Delsarte–Yudin bounds for 50 particles on the sphere S² with the Riesz repulsion 1/r⁶

N = 50 classical particles lie on the unit sphere in ℝ³, and r is the chord between two. The energy E sums 1/r⁶ over all 1225 pairs, and E₀ is its minimum.

Bounds are rounded outwards (lower ones down, upper ones up). Gaps come from the printed bounds, and shares of the gap are rounded so that they add up.

With t = x·y = 1 − r²/2, a pair has f(t) = 1/(2 − 2t)³. The zonal polynomials of S² are P₁ = t, P₂ = (3t² − 1)/2, P₃ = (5t³ − 3t)/2, P₄ = (35t⁴ − 30t² + 3)/8, P₅ = (63t⁵ − 70t³ + 15t)/8, P₆ = (231t⁶ − 315t⁴ + 105t² − 5)/16, … By the addition theorem, each structure factor S_k = 1 + (1/25) Σ_pairs P_k(t) is a sum of squares. For h = Σ c_k P_k,
E = 1250 c₀ − 25 h(1) + Σ_pairs (f − h) + 25 Σ_(k≥1) c_k S_k,
so E₀ ≥ 1250 c₀ − 25 h(1) if h ≤ f and c₁, c₂, … ≥ 0.

Where should h touch f? The uniform moments are ⟨t^j⟩ = 0, 1/3, 0, 1/5, 0, 1/7, 0, 1/9, 0, … If S₁ to S_m vanished, a particle's 49 partners would have Σ t^j = 50⟨t^j⟩ − 1 = −1, 47/3, −1, 9, −1, 43/7, −1, 41/9, −1, … up to j = m. Rule m, the Gauss or Radau quadrature for these sums, puts w partners at each root t of a polynomial. As f's derivatives are nonnegative, its Hermite interpolant there is an h ≤ f. Each has c_k ≥ 0, and proves E₀ ≥ 25 Σ w f. The last column is the rule's own 1 + Σ w P_(m+1)(t), which no real configuration can make negative. The table skips some m, and its entries are calculated from the unrounded t and w.
m | polynomial | t (w) | f(t) | lower bound | S_(m+1)
1 | 49t + 1 | −0.020 (49) | 0.1176 | 144 | −23
2 | (t + 1)(36t − 11) | −1 (12.23), 11/36 (36.77) | 0.01563, 0.3732 | 347 | −25
3 | 69t² + 3t − 22 | −0.587 (24.44), 0.543 (24.56) | 0.03128, 1.313 | 824 | −17
4 | (t + 1)(55t² − 19t − 11) | −1 (5.42), −0.307 (25.03), 0.652 (18.55) | 0.01563, 0.05603, 2.970 | 1414 | −18
5 | 205t³ + 15t² − 117t − 3 | −0.780 (13.53), −0.026 (21.67), 0.733 (13.8) | 0.02215, 0.1159, 6.556 | 2332 | −14
7 | 119t⁴ + 14t³ − 96t² − 6t + 9 | −0.866 (8.41), −0.361 (15.78), 0.298 (15.85), 0.812 (8.95) | 0.01925, 0.04954, 0.3612, 18.66 | 4342 | −11
9 | 315t⁵ + 63t⁴ − 322t³ − 42t² + 63t + 3 | −0.911 (5.64), −0.561 (11.4), −0.047 (13.61), 0.472 (11.68), 0.846 (6.67) | 0.01792, 0.03288, 0.1090, 0.8506, 34.10 | 5985 | −7.4
11 | 1617t⁶ + 693t⁵ − 1890t⁴ − 630t³ + 525t² + 105t − 20 | −0.940 (3.79), −0.699 (8.06), −0.318 (10.69), 0.127 (11.16), 0.545 (9.43), 0.857 (5.88) | 0.01711, 0.02548, 0.05463, 0.1877, 1.330, 42.37 | 6615 | −0.87
12 | (t + 1)(858t⁶ + 297t⁵ − 990t⁴ − 270t³ + 270t² + 45t − 10) | −1 (0.51), −0.913 (4.02), −0.672 (7.88), −0.300 (10.43), 0.135 (10.96), 0.548 (9.34), 0.857 (5.86) | 0.01563, 0.01786, 0.02672, 0.05686, 0.1930, 1.351, 42.58 | 6629 | 9.5
At m = 13, the rule has a root outside (−1, 1). Rule 12 has S₁₄ = 6.7, S₁₅ = −6.8, S₁₆ = 1.3, S₁₇ = −0.57, S₁₈ = 0.67.

For an explicit h of degree 5, round the nodes to −0.8, −0.8, 0, 0, 0.7, 0.7 (doubled where h is tangent). Calculated unrounded and shown to 4 decimals, f's divided differences are
order 0: 0.0214, 0.0214, 0.125, 0.125, 4.6296, 4.6296
order 1: 0.0357, 0.1295, 0.375, 6.4352, 46.2963
order 2: 0.1172, 0.3069, 8.6574, 56.9444
order 3: 0.2372, 5.567, 68.9815
order 4: 3.5532, 42.2763
order 5: 25.8154
h = 0.0214 + 0.0357(t + 0.8) + 0.1172(t + 0.8)² + 0.2372(t + 0.8)²t + 3.5532(t + 0.8)²t² + 25.8154(t + 0.8)²t²(t − 0.7)
= 0.125 + 0.375t − 8.7946t² − 6.4691t³ + 26.7871t⁴ + 25.8154t⁵
= 2.5509 + 7.5573 P₁ + 9.4438 P₂ + 8.8859 P₃ + 6.1228 P₄ + 3.2781 P₅.
Here f − h = (t + 0.8)²t²(t − 0.7)² f⁽⁶⁾(ξ)/720 ≥ 0, h(1) = 37.8388 and E₀ ≥ 2242.

Rule 12 violates S₁₅ ≥ 0. Linear programs go further, with h ≤ f proved in interval arithmetic.
degree | k > 12 held at S_k ≈ 0 | nearest shells t (w) with w ≥ 0.01, uncertified | lower bound | next S_k ≤ −0.002 (k ≤ 34) | seconds
15 | 15 | 0.148 (10.44), 0.55 (9.22), 0.857 (5.84) | 6639 | S₁₆ = −3.0 | 0.06
16 | 15, 16 | 0.164 (9.48), 0.552 (9.13), 0.857 (5.84) | 6644 | S₁₇ = −4.7 | 0.09
17 | 15, 16, 17 | 0.267 (4.73), 0.561 (8.55), 0.858 (5.78) | 6675 | S₁₈ = −2.7 | 0.1
18 | 15, 16, 17, 18 | 0.337 (3.4), 0.566 (8.12), 0.858 (5.77) | 6682 | S₁₉ = −4.0 | 0.07
34 | 15, 16, 17, 18, 19, 20, 21, 25, 30, 31, 32 | 0.488 (5.42), 0.605 (4.45), 0.859 (5.68) | 6721 | – | 0.1

The best of 1000 numerical descents has, numerically, the point group D6d, 5 kinds of site (12 + 12 + 12 + 12 + 2) and the Delaunay coordinations 5 (×12), 6 (×38), with t from −1 to 0.872. Its verified energy gives 6721 ≤ E₀ ≤ 6961. Relative to the upper bound, the gap is 98% at degree 1, 95% at 2, 88% at 3, 80% at 4, 66% at 5, 38% at 7, 14% at 9, 5.0% at 11, 4.8% at 12, 4.6% at 15, 4.6% at 16, 4.1% at 17, 4.0% at 18 and 3.4% at 34.

Of the remaining gap of 240, Σ (f − h) supplies 64.1% (all shares are uncertified, and from unrounded values). Here the trial's pairs are assigned to the relaxed optimum's nearest shell in t, for the first 7 of 12:
r | partners, relaxed | partners, trial | share of gap
0.532 | 5.68 | 5.76 | 54.7%
0.888 | 4.45 | 5.28 | 1.7%
1.012 | 5.42 | 5.04 | 0.2%
1.216 | 0.33 | 0.96 | under 0.1%
1.292 | 6.53 | 5.76 | under 0.1%
1.405 | 4.71 | 4.32 | under 0.1%
1.559 | 1.01 | 1.44 | under 0.1%
The S_k supply 35.9%, with 11.3% from those that the next table leaves out. Forbidding P_k at degree 34 adds the last column to the relative gap. A 0 means zero within the solvers' tolerance.
k | c_k | relaxed S_k | trial S_k | share of gap | loss
1 | 45.1 | 0 | 0 | 0% | 96%
2 | 66.0 | 0 | 0.0018 | 1.3% | 93%
9 | 18.6 | 0 | 0.048 | 9.3% | 18%
10 | 8.63 | 0 | 0.0074 | 0.7% | 9.3%
11 | 3.35 | 0 | 0.039 | 1.4% | 3.0%
12 | 0 | 1.6 | 2.6 | 0% | 0
13 | 0 | 8.3 | 6.7 | 0% | 0
14 | 0 | 1.3 | 1.1 | 0% | 0
15 | 1.36 | 0 | 0.11 | 1.6% | 0.82%
16 | 1.45 | 0 | 0.49 | 7.5% | 0.58%
21 | 0.254 | 0 | 1.0 | 2.8% | 0.093%

No slack term can exceed the gap, so a ground state has every r ≥ 0.36 (by interval bounds on the last f − h; the trial's least is 0.505) and S₁ ≤ 240/(25c₁) ≤ 0.22, or |Σx| ≤ 3.4.